Onsager's lower bound for Pa⁶³⁺

Pa⁶³⁺ (nickel-like protactinium) has 28 electrons and a fixed nucleus, with H = Σᵢ(−½∇ᵢ² − 91/rᵢ) + W (continuum, nonrelativistic, atomic units), where W sums 1/rᵢⱼ over 378 pairs. Bound its lowest energy E by replacing W with a one-electron potential.

Bounds are rounded outwards (lower ones down, upper ones up). Gaps and percentages come from the printed numbers.

The Hartree–Fock determinant [Ar] 3d¹⁰ ¹S gives E ≤ −21594. Its repulsion, 3038, is a spherical Hartree energy of 3316 less X = 278 for exchange and self-interaction. Dropping W leaves hydrogenic shells with 2, 8 and 18 electrons, so E ≥ −91²(2/2 + 8/8 + 18/18) = −24843.

Smear each electron into a unit cloud ∝ exp(−|x − xᵢ|²/s²). By Newton's theorem two clouds repel by at most 1/rᵢⱼ, and the 28 clouds minus any screening charge σ have positive Coulomb energy, a square that we drop. If σ is a sum of Gaussians with charges q and radii a,

W ≥ Σᵢu(rᵢ) − D,  u(r) = Σq erf(r/√(a² + s²))/r − 1/(√(2π)s),  D = ΣΣqq′/√(π(a² + a′²)).

The electrons are now independent, so E is at least the sum of the 28 lowest levels of −½∇² − 91/r + u, less D. One Gaussian, with q = 26.3, a = 0.093 and s = 0.032, makes u = 26.3 erf(r/√0.009673)/r − 1/(0.032√(2π)) and D = 26.3²/(0.093√(2π)) ≤ 2967.15. Sturm counts bound the levels from below, per electron: 1s² −3854.91, 2s² −789.22, 2p⁶ −778.18, 3s² −302.29, 3p⁶ −293.45, 3d¹⁰ −272.77, so E ≥ −19050.32 − 2967.15 ≥ −22018.

Mean radii run from 0.017 to 0.17, so let each electron take, at each r, the allowed s that makes u largest. Each row refits the parameters (the first four rows start from the later ones), and its gap is measured from −21594.

Gaussians in σ | total charge | allowed widths | E ≥ | gap | gap/X | seconds
1 | 26.3 | 0.032 | −22018 | 424 | 1.53 | 0.4
3 | 28.08 | 0.029 | −21972 | 378 | 1.36 | 0.5
3 | 27.76 | 0.019, 0.046 | −21891 | 297 | 1.07 | 0.6
3 | 27.9 | 0.016, 0.028, 0.053 | −21872 | 278 | 1.00 | 0.7
1 | 25.4 | all | −21946 | 352 | 1.27 | 0.3
2 | 27.5 | all | −21855 | 261 | 0.939 | 0.4
3 | 27.7 | all | −21851 | 257 | 0.924 | 1
4 | 28 | all | −21850 | 256 | 0.921 | 1

Of the first row's gap, more Gaussians alone remove 11%, free widths alone 17%, and both 40%.

With the single width 0.029, (q, a) = (0.98, 0.031), (6.7, 0.049), (20.4, 0.13) gives D ≤ 3061.64 and, per electron, the lower bounds 1s² −3829.90, 2s² −784.63, 2p⁶ −769.82, 3s² −299.05, 3p⁶ −290.46, 3d¹⁰ −272.08, so E ≥ −18909.64 − 3061.64 ≥ −21972.

The last row's (q, a) = (1.6, 0.016), (4.8, 0.042), (11, 0.099), (10.6, 0.16) gives D ≤ 3160.64 (the unrounded sum of self-energies near 63.8, 219, 488, 280 and cross terms near 193, 198, 119, 554, 347, 699). At a few radii, with one term for each Gaussian and the smeared electron's self-energy last, adding the terms as rounded:

r | best s | u(r) | screened charge 91 − ru
0.01 | 0.012 | 83 + 122 + 124 + 74 − 33 = 370 | 87.3
0.02 | 0.014 | 65 + 115 + 123 + 74 − 28 = 349 | 84.0
0.05 | 0.023 | 31.6 + 82.6 + 112.9 + 71.7 − 17.3 = 281.5 | 76.9
0.1 | 0.038 | 16.0 + 47.4 + 89.9 + 64.7 − 10.5 = 207.5 | 70.3
0.2 | 0.071 | 8.0 + 24.0 + 53.9 + 47.4 − 5.6 = 127.7 | 65.5
0.5 | 0.22 | 3.20 + 9.58 + 21.93 + 21.00 − 1.81 = 53.90 | 64.1

Its lowest levels, beside those of the bare nucleus:

subshell | electrons | −91²/2n² | level ≥ | running sum
1s | 2 | −4141 | −3785.48 | −7570.96
2s | 2 | −1035 | −778.07 | −9127.10
2p | 6 | −1035 | −759.89 | −13686.44
3s | 2 | −460 | −294.59 | −14275.62
3p | 6 | −460 | −285.93 | −15991.20
3d | 10 | −460 | −269.79 | −18689.10

So E ≥ −18689.10 − 3160.64 ≥ −21850, and the gap of 256 is 1.2% of the upper bound's size and 8.4% of the repulsion. Deleting each Gaussian in turn, without refitting, costs 58, 233, 510 and 285.

Evaluating each step in the determinant splits the gap (uncertified):

source | first row | last row
smearing | 213.8 | 115.0
square: clouds about their mean | 162.7 | 138.7
square: that mean minus σ | 41.3 | 0.1
the rest: orbital relaxation, mesh and rounding | 6.2 | 2.2

The hole energy, u minus the potential of σ, stands in for exchange. Per electron:

orbital | ⟨r⟩ | s there | exchange | hole energy | ratio
1s | 0.017 | 0.013 | −31.9 | −48.3 | 1.5
2s | 0.069 | 0.029 | −13.1 | −22.7 | 1.7
2p | 0.058 | 0.026 | −13.0 | −25.4 | 2.0
3s | 0.17 | 0.060 | −6.28 | −11.5 | 1.8
3p | 0.16 | 0.056 | −6.15 | −12.3 | 2.0
3d | 0.14 | 0.049 | −6.05 | −13.2 | 2.2

Summed over the determinant's electrons, hole energies overshoot exchange by 33, 94 and 119 in shells n = 1, 2 and 3. The gap is 97% of the 3d orbital's binding energy, 265.